A quantum dot of twelve unit cubes in two layers

Layer 1:
A B C
D E ·
F G ·

Layer 2:
· · ·
H I ·
J K L

Layers are stacked along z, with x to the right and y up the page. Bound the lowest eigenvalue λ of the continuum −∇² in the union of A to L, with ψ = 0 on its surface. How is the kinetic energy shared between the directions?

Bounds, including the ranges in percent, are rounded outwards (lower ones down, upper ones up). Gaps and those ranges come from the printed bounds.

Enlarging the dot lowers λ, so the enclosing 3×3×2 box gives λ ≥ π²(1/9 + 1/9 + 1/4) ≥ 4.660. The ball of the same volume 12, with a radius just under 1.4203, lies lower too (Faber–Krahn), so λ ≥ π²/1.4203² ≥ 4.892. Along a wall-to-wall chord of length ℓ, the kinetic energy is at least π²/ℓ² per unit probability. Summed over the axis-parallel chords through a point, 1/ℓ² is 1/9 + 1/4 + 1/4 = 11/18 in D, E, F, G, J and K; 1/4 + 1/4 + 1/4 = 3/4 in H and I; 1/9 + 1/9 + 1 = 11/9 in A and B; 1/9 + 1 + 1 = 19/9 in C and L. So λ ≥ 11π²/18 ≥ 6.031.

A plane section, which costs at least its own lowest level (certified separately), can replace two of the chords. Each cube then pays for its section and for the chord normal to it.

normal | sections and their lower bounds | a cheapest cube | λ ≥
x | ADFHJ, BEGIK 4.69; C, L 19.73 | A: 4.69 + π²/9 | 5.78
y | FGJKL 4.69; DEHI 4.93; ABC 10.96 | F: 4.69 + π²/9 | 5.78
z | ABCDEFG 3.47; HIJKL 4.69 | D: 3.47 + π²/4 | 5.93

The inscribed 2×2×2 box DEFGHIJK gives λ ≤ 3π²/4 ≤ 7.403. A better trial state mixes the normalized ground states of three boxes, each extended by zero: u₁ on DEFGHIJK (2×2×2, level 7.403), u₂ on ABDEFG (2×3×1, level 13.44) and u₃ on JKL (3×1×1, level 20.84). Where they overlap, (∫uᵢuⱼ, ∫∇uᵢ·∇uⱼ) is (0.486, 2.94) for u₁u₂; (0.291, 1.77) for u₁u₃. These are rounded to the safe side, and ψ = 20u₁ + 2u₂ + u₃ has ∫ψ² ≥ 455.52 and ∫|∇ψ|² ≤ 3341.8, so λ ≤ 7.337.

Hersch's method gives each shared face its own number p, and adds p∫ψ² over that face to the energy on one side and −p∫ψ² on the other, which changes nothing in total. Each cube then separates into intervals with these Robin coefficients at their ends (∞ at walls), and λ is at least the lowest cube's level. The table gives each interval's two coefficients and its ground state, with rounded constants and coordinates measured within the cube, and adds up the exact levels, each rounded down.

cube | x ends: ground state | y | z | level ≥
A | (∞, 0.03): sin(1.59x) | (−2.38, ∞): sinh(2.34(1−y)) | (∞, ∞): sin(πz) | 2.52 − 5.46 + 9.86 = 6.92
B | (−0.03, 3.58): sin(1.22(1−x) + 0.33) | (−2.16, ∞): sinh(2.10(1−y)) | (∞, ∞): sin(πz) | 1.48 − 4.40 + 9.86 = 6.94
C | (−3.58, ∞): sinh(3.57(1−x)) | (∞, ∞): sin(πy) | (∞, ∞): sin(πz) | −12.78 + 9.86 + 9.86 = 6.94
D | (∞, −0.05): sin(1.54x) | (0.14, 2.38): sin(1.21(1−y) + 0.47) | (∞, 0.33): sin(1.76z) | 2.36 + 1.47 + 3.08 = 6.91
E | (0.05, ∞): sin(1.60(1−x)) | (0.1, 2.16): sin(1.16(1−y) + 0.49) | (∞, 0.29): sin(1.74z) | 2.56 + 1.35 + 3.01 = 6.92
F | (∞, −0.09): sin(1.51x) | (∞, −0.14): sin(1.48y) | (∞, 0): sin(πz/2) | 2.28 + 2.17 + 2.46 = 6.91
G | (0.09, ∞): sin(1.63(1−x)) | (∞, −0.1): sin(1.50y) | (∞, −0.21): sin(1.42z) | 2.64 + 2.26 + 2.02 = 6.92
H | (∞, −0.08): sin(1.52x) | (0.21, ∞): sin(1.69(1−y)) | (−0.33, ∞): sin(1.33(1−z)) | 2.30 + 2.87 + 1.76 = 6.93
I | (0.08, ∞): sin(1.62(1−x)) | (−0.01, ∞): sin(1.56(1−y)) | (−0.29, ∞): sin(1.36(1−z)) | 2.62 + 2.44 + 1.85 = 6.91
J | (∞, −0.02): sin(1.56x) | (∞, −0.21): sin(1.42y) | (0, ∞): cos(πz/2) | 2.42 + 2.02 + 2.46 = 6.90
K | (0.02, 3.58): sin(1.25(1−x) + 0.34) | (∞, 0.01): sin(1.58y) | (0.21, ∞): sin(1.69(1−z)) | 1.56 + 2.48 + 2.87 = 6.91
L | (−3.58, ∞): sinh(3.57(1−x)) | (∞, ∞): sin(πy) | (∞, ∞): sin(πz) | −12.78 + 9.86 + 9.86 = 6.94

Hence λ ≥ 6.90, set by J, which beats the planes' 5.93. Subdividing tightens this. Each row below uses the optimal p on its grid for the lower bound, and Rayleigh–Ritz with piecewise triquadratic functions for the upper one. Graded parts grow as 1:3:5 from both ends.

parts per side | numbers p | functions | lower | upper | gap/upper | time
1 | 17 | 37 | 6.92 | 7.21 | 4.0% | 8 ms
2 equal | 212 | 499 | 7.00 | 7.14 | 2.0% | 40 ms
4 equal | 2000 | 4999 | 7.055 | 7.117 | 0.87% | 0.4 s
4 graded | 2000 | 4999 | 7.071 | 7.113 | 0.59% | 0.4 s
6 graded | 7092 | 18107 | 7.089 | 7.110 | 0.30% | 4.0 s

Let T be the ground state's kinetic energy along one axis. Multiplying that term by t is the same as dividing lengths along the axis by √t, and the new level is at most 7.110 + (t − 1)T.

axis | t | lower | upper | hence
x | 0.64 | 6.218 | 6.255 | T ≤ 2.48
x | 1.44 | 8.102 | 8.152 | T ≥ 2.25
y | 0.64 | 6.300 | 6.332 | T ≤ 2.25
y | 1.44 | 7.967 | 8.025 | T ≥ 1.94
z | 0.64 | 6.104 | 6.150 | T ≤ 2.80
z | 1.44 | 8.208 | 8.247 | T ≥ 2.49

With 7.089 ≤ λ ≤ 7.110, T is 31% to 35% of λ along x (the best trial state has 33.4%), 27% to 32% of λ along y (the best trial state has 29.8%) and 35% to 40% of λ along z (the best trial state has 36.8%).